A one-dimensional cluster A₂B₂ with contact forces

The real line holds two bosons A of mass 1 and two bosons B of mass 4. H = Σpᵢ²/2mᵢ + Σgᵢⱼδ(xᵢ − xⱼ) over six pairs (ħ = 1), where g(AA) = 1, g(AB) = −3 and g(BB) = 2. Is A₂B₂ stable, and where is the bottom E of its spectrum?

Decimal bounds, including those on the margin of stability, are rounded outwards (lower ones down, upper ones up). Percentages come from the printed bounds.

A pair of reduced mass μ has the cusp exp(−κ|x|), with κ = −μg: κ(AA) = −1 × 1/2 = −1/2, κ(AB) = 3 × 4/5 = 12/5 and κ(BB) = −2 × 2 = −4. So AB is bound at −½ × 12/5 × 3 = −18/5.

Hall–Post: the internal kinetic energy is the sum of the pairs' relative ones with weights (mᵢ + mⱼ)/10, and each weight divides that pair's energy. Dropping the AA and BB repulsion leaves E ≥ −4 × (18/5)/(1/2) = −144/5 = −28.8000.

Barta: E is at least the least Hψ/ψ of any positive ψ. The product ψ of the six cusps cancels every δ, and decays in each gap at the rate a = Σκ of the pairs spanning it. With vᵢ = −∂ᵢ ln ψ/mᵢ, the four orderings up to reflection have
ordering | a | v | Hψ/ψ = −Σ½mv² | probability
AABB | 43/10, 48/5, 4/5 | −43/10, −53/10, 11/5, 1/5 | −1849/200 − 2809/200 − 242/25 − 2/25 = −661/20 | 0.0082
ABAB | 43/10, 3/10, 4/5 | −43/10, 1, −1/2, 1/5 | −1849/200 − 2 − 1/8 − 2/25 = −229/20 | 0.2623
ABBA | 43/10, 3/10, 43/10 | −43/10, 1, −1, 43/10 | −1849/200 − 2 − 2 − 1849/200 = −2249/100 | 0.0244
BAAB | 4/5, 3/10, 4/5 | −1/5, 1/2, −1/2, 1/5 | −2/25 − 1/8 − 1/8 − 2/25 = −41/100 | 0.7051
The least value, in AABB, proves E ≥ −661/20 = −33.0500. The probabilities go as 1/Πa, halved for ABBA and BAAB with no separate mirror image, and averaging with their unrounded values gives E ≤ −17257/4196 ≤ −4.1127.

The v need not be a gradient. Squaring ∂ᵢ + mᵢvᵢ proves E ≥ −max Σ½mv² whenever the separation speeds of two neighbours, before and after their exchange, add up to at least −2g: −2 for AA, 6 for AB and −4 for BB. The optimum rounds to this, with v reversed and negated in mirror images.
ordering | v | Σ½mv²
AABB | −2.68, −3.68, 1.59, 0 | 15.4186
ABAB | −4.2, −0.65, 0.08, 1.69 | 15.3804
ABBA | −3.51, 0.88, −0.88, 3.51 | 15.4177
BAAB | −1.95, 0.5, −0.5, 1.95 | 15.46
In AABB, for instance, AA has 2 × (−1) = −2, AB has 5.27 + 0.73 = 6 with ABAB and BB has 2 × (−1.59) = −3.18. Hence E ≥ −15.46.

For an upper bound, let the rate in a gap depend freely on the two groups that it separates: a = 3.9 for A–AB₂, 4.2 for B–A₂B, 8.4 for A₂–B₂ and 3.7 for AB–AB.
ordering | probability | v | Σ½mv² | contacts Σga
AABB | 0.1803 | −3.9, −4.5, 1.05, 1.05 | 22.14 | 3.9 − 25.2 + 8.4 = −12.9
ABAB | 0.4093 | −3.9, 0.05, −0.5, 1.05 | 9.940 | −11.7 − 11.1 − 12.6 = −35.4
ABBA | 0.2204 | −3.9, 0.05, −0.05, 3.9 | 15.22 | −11.7 + 7.4 − 11.7 = −16
BAAB | 0.1900 | −1.05, 0.5, −0.5, 1.05 | 4.660 | −12.6 + 3.7 − 12.6 = −21.5
The unrounded entries give E ≤ −12.1268, and sums of 3, 8 and 24 such functions, with identical particles told apart and then symmetrized, give −12.6366, −12.8716 and −12.9188 (1.3 s).

Against E ≤ −12.9188, relative gaps are 123% for Hall–Post, 156% for Barta and 19% for the unrounded v, whose bound is −15.4102 (10 ms). Dropping the AA repulsion lowers that to −17.041. Dropping the BB repulsion lowers that to −17.411. Uncertified, the optimum's multipliers (and the trial state) give probability 0.303 (0.412) to ABAB, 0.325 (0.222) to AABB and 0.291 (0.221) to ABBA, the trial state's three likeliest orderings, while ⟨δ⟩ is 1.47 (1.44) for AA, 2.69 (2.48) for AB and under 0.01 (1.24) for BB.

The same bound on the fragments gives thresholds of at least −8.3120 for A + AB₂, −36/5 for AB + AB, at least −6.2500 for B + A₂B and 0 for A₂ + B₂. So A₂B₂ is stable, by at least 4.6068, or about 36% of |E|.